The spin of six strongly repelling electrons on a seven-site cluster with 13 bonds

The seven sites have one orbital each, and the 13 bonds are 1–2–3–4–5–6, 1–3, 1–4, 1–5, 1–6, 1–7, 2–4, 2–7 and 3–7. The Hamiltonian is H = −t Σ hᵢⱼ + U Σ nᵢ↑nᵢ↓, where hᵢⱼ = Σσ (c†ᵢσ cⱼσ + h.c.) hops along a bond. Here t = −1, so energies are in units of |t|.

This finite Hubbard model holds six electrons, and E(S) is its lowest energy with total spin S. Which spin does the ground state have at large U, and from which U on can that be proved?

Each U that suffices for the proof is rounded up, as are bounds marked ≤, and any U up to which a trial state wins is rounded down. Ratios and percentages come from the printed numbers.

The one-electron levels are −1.88331, −1.59913, −1 (twice), 0.12243, 1.35409 and 4.00592. The fully polarized state fills the lowest six, for an energy of −4.0059 at any U. There is one hole, and the product of the matrix elements −t is positive around every loop, so Nagaoka's theorem puts that state among the lowest at U = ∞. Let T be the hopping, P project on states with no doubly occupied site, and Q = 1 − P. At U = ∞ only PTP is left.

S | multiplets in P | in Q | lowest of T | lowest of PTP
0 | 35 | 455 | −8.9649 | −3.5422
1 | 63 | 525 | −8.9649 | −3.8614
2 | 35 | 105 | −7.2433 | −3.9519
3 | 7 | 0 | −4.0059 | −4.0059

The septet wins at U = ∞, and since that state feels no repulsion, its energy E* ≈ −4.0059 is an upper bound at every U. For another spin, let γ be the height of PTP above E*, and κ the depth of T below E*, so that Q(H − E*)Q ≥ U − κ. With B = QTP, the Schur complement shows that this spin lies above E* once U > κ + ‖B(PTP − E*)⁻¹B†‖, and more crudely once U > κ + ‖B‖²/γ. For S = 2 the crude value is about 3.2374 + 17.38/0.0540. Keeping all of QHQ gives the exact U at which the spin passes E*. Each value is rounded up and verified (0.3 s in all), and covers every larger U.

S | κ | γ | ‖B‖² | U that suffices: crude | with the resolvent | with all of QHQ
0 | 4.9590 | 0.4637 | 26.46 | 62.1 | 29.9 | 23.7
1 | 4.9590 | 0.1445 | 23.29 | 167 | 54 | 47.9
2 | 3.2374 | 0.0540 | 17.38 | 326 | 74 | 69.6

So the ground state is a septet for every U ≥ 69.6. The crude test asks for 4.7 times that, and the resolvent for 1.06 times. Trial states show where full polarization fails. Moving the top electron to the lowest orbital with its spin reversed gains 3.2374, and costs U times the double occupancy Σ⟨nᵢ↑⟩⟨nᵢ↓⟩ = 0.7127×0.0416 + 2×0.7249×0.0816 + 0.8301×0.3796 + 0.5840×0.1481 + 0.6598×0.0978 + 0.7635×0.1696 ≈ 0.744. A Gutzwiller factor g on the doubly occupied amplitudes trades one for the other.

g | ⟨T⟩ − E* ≤ | double occupancy ≤ | beats E* for U <
1 | −3.2374 | 0.74367 | 4.35
0.7 | −3.0701 | 0.58704 | 5.22
0.5 | −2.5853 | 0.42039 | 6.14
0.3 | −1.4888 | 0.20705 | 7.19
0.2 | −0.6567 | 0.10398 | 6.31
0.1 | 0.3050 | 0.02820 | never

The best state with one reversed spin beats E* up to U = 69.5. The threshold for full polarization therefore lies between 69.5 and 69.6. The table's best Gutzwiller state gets to 10% of the latter. Uncertified values of E(S) − E*, for the spins that depend on U, are:

U | S = 0 | S = 1 | S = 2
2 | −2.977 | −3.051 | −1.955
5 | −1.504 | −1.507 | −0.947
10 | −0.606 | −0.611 | −0.412
20 | −0.084 | −0.208 | −0.147
50 | 0.243 | 0.006 | −0.022
100 | 0.353 | 0.076 | 0.017
200 | 0.408 | 0.110 | 0.035

Other electron numbers N < 7 go the same way.

N | E* | other S | κ | γ | ‖B‖² | U with the resolvent | with all of QHQ
2 | −3.4824 (S = 1) | 0 | 0.2842 | 0.2328 | 17.03 | 5.93 | 2.17
3 | −4.5106 (S = 1/2) | 3/2 | −0.0282 | 0.0282 | 0.00 | 0 | 0
4 | −5.4824 (S = 2) | 0 | 1.4825 | 0.4549 | 24.29 | 9.05 | 4.37
4 | the same | 1 | 0.8834 | 0.2234 | 19.25 | 11.4 | 7.47
5 | −5.3600 (S = 5/2) | 1/2 | 2.6049 | 0.4164 | 25.24 | 15.9 | 11.1
5 | the same | 3/2 | 2.0058 | 0.1571 | 18.81 | 29.8 | 25.8